Ground-state bootstrap of a Kerr oscillator with two-photon driving

A bosonic mode a has, with no cut-off on the number of quanta,
  H = a†²a² − 3a†a − 3(a†² + a²) − 0.1(a†³a + a†a³).
Bound its lowest eigenvalue E₀ on both sides.

Bounds, including derived ones, are rounded outwards (lower ones down, upper ones up). Widths and growth factors come from the printed numbers, and keep two significant digits.

Means are taken in a ground state, averaged over a → −a and complex conjugation, so they are real. The equation of motion is
  [a, H] = −0.3a†²a + 2a†a² − 0.1a³ − 6a† − 3a
For y(m, n) = ⟨a†ᵐaⁿ⟩, stationarity is the recursion
  −0.1(m − 3n) y(m + 2, n) + 2(m − n) y(m + 1, n + 1) − 0.1(3m − n) y(m, n + 2) + 0.3n(n + 19) y(m + 1, n − 1) + (m − n)(m + n − 4) y(m, n) − 0.3m(m + 19) y(m − 1, n + 1) + 0.1n(n − 1)(n + 28) y(m, n − 2) − 0.1m(m − 1)(m + 28) y(m − 2, n) = 0
Some of its first cases, as ⟨[O, H]⟩ = 0, are
  O = a²: −0.2⟨a⁴⟩ + 4⟨a†a³⟩ − 0.6⟨a†²a²⟩ − 4⟨a²⟩ − 12.6⟨a†a⟩ − 6 = 0
  O = a†a³: 4⟨a†²a⁴⟩ − 0.8⟨a†³a³⟩ + 6⟨a⁴⟩ − 19.8⟨a†²a²⟩ − 18.6⟨a†a⟩ = 0
  O = a⁴: −0.4⟨a⁶⟩ + 8⟨a†a⁵⟩ − 1.2⟨a†²a⁴⟩ − 27.6⟨a†a³⟩ − 38.4⟨a²⟩ = 0
  O = a†a⁵: −0.2⟨a†a⁷⟩ + 8⟨a†²a⁶⟩ − 1.4⟨a†³a⁵⟩ + 6⟨a⁶⟩ + 8⟨a†a⁵⟩ − 36⟨a†²a⁴⟩ − 66⟨a†a³⟩ = 0
No operator lowers the ground energy, so ⟨O†[H, O]⟩ ≥ 0:
  O = a: 0.4⟨a†a³⟩ − 2⟨a†²a²⟩ + 6⟨a²⟩ + 3⟨a†a⟩ ≥ 0
  O = a†: −0.4⟨a†a³⟩ + 2⟨a†²a²⟩ − 6.6⟨a²⟩ + ⟨a†a⟩ − 3 ≥ 0
  O = a†a: 0.4⟨a†a³⟩ + 12⟨a²⟩ ≥ 0
  O = a²: 0.8⟨a†²a⁴⟩ − 4⟨a†³a³⟩ + 12.6⟨a†a³⟩ + 4⟨a†²a²⟩ + 6⟨a²⟩ ≥ 0
  O = a†²: −0.8⟨a†²a⁴⟩ + 4⟨a†³a³⟩ − 16.6⟨a†a³⟩ + 20⟨a†²a²⟩ − 34.8⟨a²⟩ + 8⟨a†a⟩ − 8 ≥ 0

For a short certificate, H equals −25.6 + v†Gv, where the positive pivots of G's Gaussian elimination show that it is a sum of squares:
  v = (a², a†a, a†², 1), G = [0.50305, 0.074, 0, −3.235; 0.074, 0.4234, −0.174, −1.8588; 0, −0.174, 0.07355, 0.583; −3.235, −1.8588, 0.583, 25.4529], pivots ≈ 0.50, 0.41, 1.6×10⁻⁴, 0.013
So E₀ ≥ −25.6.

By themselves, squares O†O with O above degree 2 add nothing, since their leading terms can't cancel. They count in the rows that impose both ⟨O†O⟩ ≥ 0 and ⟨O†[H, O]⟩ ≥ 0. The table has the least and greatest ⟨H⟩ that the constraints allow, for all O up to a degree, from exactly checked semidefinite duals. The width between them is relative to 0.0831, the best upper bound's gain over the best coherent state, whose energy is about −25.3125.

constraints | free moments | lower | upper | width | seconds
squares only | 5 | −25.5817 | none | — | 0.02
both, degree 2 | 6 | −25.5817 | −9.7590 | 190 | 0.05
both, degree 3 | 8 | −25.4716 | −23.9165 | 19 | 0.06
both, degree 4 | 10 | −25.39624 | −25.3846 | 0.14 | 0.1
both, degree 5 | 12 | −25.39555297 | −25.395495 | 7.0×10⁻⁴ | 0.2
both, degree 6 | 14 | −25.3955523549 | −25.395495 | 6.9×10⁻⁴ | 0.2
both, degree 7 | 16 | −25.3955523549 | −25.39555207 | 3.4×10⁻⁶ | 0.5
both, degree 8 | 18 | −25.3955523549 | −25.3955523548 | 1.2×10⁻⁹ | 2

A trial state with 70 oscillator states gives E₀ ≤ −25.3955523548. With constraints left out at degree 5, each bound's distance from the opposite end of the best interval, [−25.3955523549, −25.3955523548], grows by the factor in brackets:

restriction | lower | upper
O above degree 2 only annihilates | −25.5817 (×3.0×10⁵) | −21.6722 (×65000)
O above degree 2 has at most one creation operator | −25.3980 (×4000) | −25.3910 (×79)
⟨O†[H, O]⟩ ≥ 0 only to degree 4, stationarity kept | −25.3955603 (×13) | −25.395464 (×1.5)
⟨O†O⟩ only to degree 4 | −25.395571 (×30) | −25.395494 (×1.0)

With ⟨H⟩ at most the trial state's energy, the constraints bound other means, beside uncertified values.

mean of | certified at degree 5 | an optimum with squares only
a†a | [5.68209, 5.68211] | 5.71
a†²a² | [31.52892, 31.52896] | 31.34
a†² + a² | [11.20920, 11.20921] | 11.18

The best coherent state, rounded to a = 2.4, gives E₀ ≤ −25.2979. The ratio ⟨a†²a²⟩/⟨a†a⟩² is in [0.9765, 0.9766], so the number distribution is narrower than Poisson's.